A moment hierarchy for spins 3/2 on a polyhedron of 9 triangles, 3 pentagons and 4 hexagons

All 19 sites have spin s = 3/2. H = Σ J Sᵢ·Sⱼ over 33 bonds:
J = 1 on the path 1–2–…–19, 1–3, 1–12, 2–19, 3–5, 3–6, 4–6, 5–10, 5–11, 6–8, 7–19, 9–15, 9–16, 12–14, 13–18, 17–19
It has 2.7×10¹¹ states and 6 site symmetries. Enclose its ground-state energy E₀.

Bounds are rounded outwards (lower ones down, upper ones up). Gaps and percentages come from the printed bounds.

Luttinger–Tisza. As a matrix, J + diag(μ) ⪰ 0 for μ = 2 on {1,2,7,8,10,11,13…18}, 2.02 on {3,5,6}, 0.97 on {4} and 2.99 on {9,12,19}. Then H + ½Σ μSᵢ² is a sum of squares, and E₀ ≥ −½Σ μ s(s+1) = −½(12×2×3.75 + 3×2.02×3.75 + 0.97×3.75 + 3×2.99×3.75) ≥ −75.000. With s² instead, unentangled states have ⟨H⟩ ≥ −45.000.

Or split H into solvable pieces and their symmetry images, and add up the minima. S(A) sums the spins on the sites A:
  0.5 S(3,4,5,6)² ≥ 0
  0.5 S(1,2,3)² ≥ 0.5×(1/2)×(3/2) = 0.375; likewise S(5,10,11)² and S(6,7,8)²
  S₉·S(8,10) ≥ −(3/2)×(3 + 1) = −6; likewise S₁₂·S(1,11) and S₁₉·S(2,7)
  0.5 S(9,15,16)² ≥ 0.5×(1/2)×(3/2) = 0.375; likewise S(12,13,14)² and S(17,18,19)²
  S₁₃·S₁₈ ≥ −(3/2)×(3/2 + 1) = −3.75; likewise S₁₄·S₁₅ and S₁₆·S₁₇
Subtract the squares' s(s+1) terms, 11×3.75 = 41.25. So E₀ ≥ 3×0.375 − 3×6 + 3×0.375 − 3×3.75 − 41.25 = −68.25. Luttinger–Tisza's optimum would make S₉·S(8,10) ≈ −7.5, below its minimum.

Matrix-product states of spin 1/2 keeping 10, 30, 100 and 300 multiplets (38 s) certify E₀ ≤ −53.419, −55.404, −55.940 and −56.010. From below, minimize ⟨H⟩ over moments that obey ⟨O†O⟩ ≥ 0 for O in a growing span of operators, and two commutator conditions that any ground state meets. Quadratics are Sᵢ·Sⱼ, Sᵢ×Sⱼ and the symmetric traceless tensors SᵢᵃSⱼᵇ (also with i = j). Gaps are relative to the best trial energy, −56.010:
  the identity and the 19 spins, which is Luttinger–Tisza with the best μ (34 moments, <0.1 s): E₀ ≥ −74.941, gap 34%
  + quadratics on the 33 bonds (422 moments, 0.2 s): E₀ ≥ −59.396, gap 6.0%
  + quadratics on 90 pairs within distance 2 (1708 moments, 3 s): E₀ ≥ −58.612, gap 4.6%
  + ⟨[H, Sᵢ·Sⱼ×Sₖ]⟩ = 0 on connected sites (1708 moments, 5 s): E₀ ≥ −58.607, gap 4.6%
  + ⟨[O†, [H, O]]⟩ ≥ 0 on bonds (1708 moments, 5 s): E₀ ≥ −58.579, gap 4.6%
So −3.0832 ≤ E₀/19 ≤ −2.9478. Entanglement gains at least −45 + 56.01 = 11.01, and the enclosure's width, 2.569, is 23% of that.

The quadratics gain 16.329 in reaching −58.612. That bound falls to −60.125 (9% of the gain lost) without Sᵢ·Sⱼ, falls to −70.261 (71% of the gain lost) without Sᵢ×Sⱼ and barely changes without the tensors.

Uncertified mean ⟨Sᵢ·Sⱼ⟩ in the last relaxation (trial state in brackets), for 48 of the 171 pairs:
  distance 1: −1.72 (−1.59) on 3 pairs like 1–2, −1.48 (−1.36) on 6 pairs like 1–3, −2.68 (−2.68) on 6 pairs like 1–12, −1.33 (−1.18) on 3 pairs like 3–4, −0.85 (−0.89) on 3 pairs like 3–5, −1.29 (−1.12) on 6 pairs like 9–15, −1.72 (−1.68) on 3 pairs like 13–14
  distance 2: 0.45 (0.28) on 6 pairs like 1–4
  distance 3: −0.99 (−0.95) on 6 pairs like 1–7
  distance 4: 0.74 (0.75) on 6 pairs like 1–9
The pieces' gap of 22% arises as the trial state's unrounded correlations give 0.5 S(3,4,5,6)² ≈ 1.3 against 0, 0.5 S(1,2,3)² ≈ 1.32 against 0.375, S₉·S(8,10) ≈ −5.35 against −6, 0.5 S(9,15,16)² ≈ 1.7 against 0.375 and S₁₃·S₁₈ ≈ −3.03 against −3.75.

With ⟨H⟩ at most the trial energy, quadratics and commutators certify that in any ground state ⟨Sᵢ·Sⱼ⟩, averaged over the 3 pairs like 3–5, is in [−1.75, 1.11], which leaves its sign open. Likewise S(S+1) ≤ 31.6, so the total spin is at most 9/2.